The dipole moment μ_z of MgAl from density matrices under an energy cap

MgAl has a bond of 2.94 Å, with z pointing from Mg to Al. Ĥ is the Coulomb Hamiltonian of 5 electrons (20 more are frozen) in 8 orbitals: 7σ² 8σ² 3π¹ of Hartree–Fock (ROHF) in cc-pVTZ, and the 5 virtual combinations closest to the ANO-RCC-MB space. Its rounded integrals define a finite-basis problem, not the continuum one. Energies are in mEh, with totals counted from E(ROHF) = −441.486 Eh. The spin-averaged Fock levels are 7σ −414 (77% on Al), 8σ −249 (69% on Mg), 3π −72/26, 9σ 22 (53% on Mg), 4π 91/104 and 10σ 214 (55% on Mg). Percentages are uncertified weights of orbitals on atoms and, below, of vectors in excitations i → a of the ROHF determinant (only the largest are listed).

ψ is the lowest of 252 ²B₁ states (in C₂v), and A is the dipole moment μ_z, Σqz over all charges q, about the centre of nuclear charge (in D). Operators are projected on these states. Enclose ⟨A⟩ in ψ by semidefinite programs over the 352 elements of the spin-averaged one- and two-electron density matrices, given the electron number N, the spin S and an upper bound U on the energy. Only the mean of S² is imposed, which is weaker than working in the state of largest S_z. Bounds are rounded outwards. Widths are taken from the printed bounds; other table entries, intermediate steps and diagnostics use unrounded values.

The one-electron matrix of A has the rounded eigenvalues −11.37, −6.99, −6.47, −3.81, 3.96, 7.42, 7.7, 12.92, and the frozen electrons add 5.65. Filling the unrounded ones from either end with 3 up spins and 2 down spins gives A₋ = −37.6 ≤ A ≤ A₊ = 54.4. Shell by shell, ROHF gives 5.655 (frozen electrons) − 2×4.589 (7σ) + 2×3.665 (8σ) − 5.143 (3π) ≈ −1.34. Every state has ⟨O†O⟩ ≥ 0 for O ~ aa (D), a†a† (Q) and a†a (G), and ⟨O†O + OO†⟩ ≥ 0 for aaa (T1) and a†aa (T2). For O ~ a†a that keep its spin and spatial symmetry, the eigenstate ψ also obeys 8 Brillouin equations ⟨[Ĥ, O]⟩ = 0 (B) and, being the lowest, stability, ⟨[O†, [Ĥ, O]]⟩ ≥ 0 (St). So ⟨A⟩ lies between the extremes of A over all density matrices that pass these tests and have ⟨Ĥ⟩ ≤ U; no gap is needed. With U = −52.95, from full CI, verified dual solutions give these intervals, whose widths are in units of 0.780, the distance from ROHF's −1.336 to the uncertified true −0.556:
conditions | largest block | seconds | energy ≥ | ⟨A⟩ | width
D and occupations ≤ 2 | 16 | 0.49 | −592 | [−27.9, 31.2] | 76
DQ | 16 | 0.59 | −301 | [−14.1, 19.5] | 43
DQG | 24 | 1.2 | −73 | [−6.2, 6.3] | 16
DQG + B | 24 | 1.2 | −73 | [−2.4, 3.5] | 7.6
DQG + T1 + T2 | 160 | 28 | −59.3 | [−3.7, 3.4] | 9.1
DQG + T1 + T2 + B | 160 | 24 | −59.3 | [−1.4, 1.5] | 3.7

B removes 53% of the DQG width. It cannot raise the energy bound, since the relaxed set is closed under orbital rotations. T1 and T2 take the distance from that bound to U from 20.05 to 6.35, for which a square-root law predicts a width of 12.5×√(6.35/20.05) ≈ 7.0; it is 7.1. Keeping occupations between 0 and 2, DQG + B gives [−4.8, 6.1] without D, [−3.0, 3.8] without Q and [−9.0, 14.5] without G.

On states of this N and S, with the squares O†O sorted by O's spin, the DQG certificates read, with rounded multipliers, A + 6.2 ⪰ 0.160(U − Ĥ) + squares, whose mean in ψ includes 50% from singlet G, 22% from triplet G and 13% from singlet D; and 6.3 − A ⪰ 0.158(U − Ĥ) + squares, whose mean in ψ includes 60% from singlet G, 16% from triplet G and 13% from singlet D. DQG's extreme one-electron density matrices (uncertified) differ most in:
element | of A | at the minimum | in ψ | at the maximum
8σ–9σ | 7.43 | −0.300 | −0.009 | 0.161
3π (one orbital) | −5.14 | 0.802 | 0.983 | 0.482
9σ | 1.91 | 0.198 | 0.114 | 0.400
3π–4π | 4.08 | 0.010 | 0.065 | 0.118
The minimum has |⟨[Ĥ, O]⟩| = 160 for the rotation of 8σ into 9σ, and a violated doublet T2 condition, led by a†(7σ) a(9σ) a(8σ). The maximum has |⟨[Ĥ, O]⟩| = 140 for the rotation of 8σ into 9σ, and a violated doublet T2 condition, led by a†(7σ) a(9σ) a(8σ).

Looser caps give these intervals, beside the extremes over genuine states under the same cap:
cap U | all ²B₁ states (uncertified) | DQG | DQG + B | DQG + B + St
none | – | [−37.6, 54.4] | [−32.6, 53.3] | [−15.5, 26.3]
0 (ROHF) | [−10.7, 9.5] | [−12.0, 11.9] | [−5.1, 7.1] | [−5.1, 7.1]
−49.9 (CISD) | [−2.9, 1.8] | [−6.7, 6.7] | [−2.6, 3.8] | [−2.6, 3.8]
−52.95 (full CI) | [−0.63, −0.48] | [−6.2, 6.3] | [−2.4, 3.5] | [−2.4, 3.5]

Under the ROHF cap, DQG + B gives a narrower interval than perfect knowledge of which density matrices belong to states would. With no cap, B and St leave 45% of DQG's interval, and B alone 93%. The sign of ⟨A⟩ is left open.